Which solvable potential comes closest to the Pöschl–Teller well?

In the continuum in three dimensions, H = −∇² + V(r) (ħ = 1, mass ½), with V(r) = −12 sech²(r). With n radial nodes, bound the level (n = 0, ℓ = 1) by pointwise comparison with solvable potentials. Errors, in brackets, are relative to the binding energy.

Bounds are rounded outwards (lower ones down, upper ones up). Errors and the gap come from the printed numbers.

Let U be V plus the centrifugal term. If U − W ≥ c everywhere, min–max puts each level above c plus W's level, and U − W ≤ c puts it below. Each c is proved in interval arithmetic, for rounded parameters. Only some of the forms tried are listed. On each side the last is the best, leaving aside any that barely improves on a simpler one. Errors are measured from the middle of the node count's interval.

For n = 0, ℓ = 1, U = −12 sech²(r) + 2/r², and a validated node count gives −0.5432 < E < −0.5431.
- The Pöschl–Teller form, W = α²s(s − 1)/sinh²(αr) − α²b(b + 1) sech²(αr), has the level −α²(b − s − 2n)² if b > s + 2n. With α = 1.1, s = 2 and b = 2.73: W = 2.42/sinh²(1.1r) − 12.321309 sech²(1.1r) and U − W ≥ −0.0085, tightest at r ≈ 1.2 and ∞. Adding −(1.1·0.73)² ≈ −0.6448 gives E ≥ −0.654 (20%).
- The Kratzer form, W = s(s − 1)/r² − b/r, has the level −b²/(2n + 2s)². With s = 2.73 and b = 12.7: W = 4.7229/r² − 12.7/r and U − W ≤ 5.0972, tightest at r ≈ 0.54 and 1.4. Adding −(12.7/5.46)² ≈ −5.4103 gives E ≤ −0.313 (42%).
- Pöschl–Teller, with α = 1, s = 2 and b = 2.93: W = 2/sinh²(r) − 11.5149 sech²(r) and U − W ≤ 0.3653, tightest at r ≈ 1.3. Adding −(1·0.93)² ≈ −0.8649 gives E ≤ −0.499 (8.1%).
The gap is 29%. This is how far the two best curves lie from U:
r | 0.51 | 0.87 | 1.4 | 2.2 | 3.5
probability inside r | 2% | 15% | 50% | 85% | 98%
Pöschl–Teller, below | 0.550 | 0.110 | 0.017 | 0.152 | 0.146
Pöschl–Teller, above | 0.110 | 0.035 | 0.001 | 0.076 | 0.211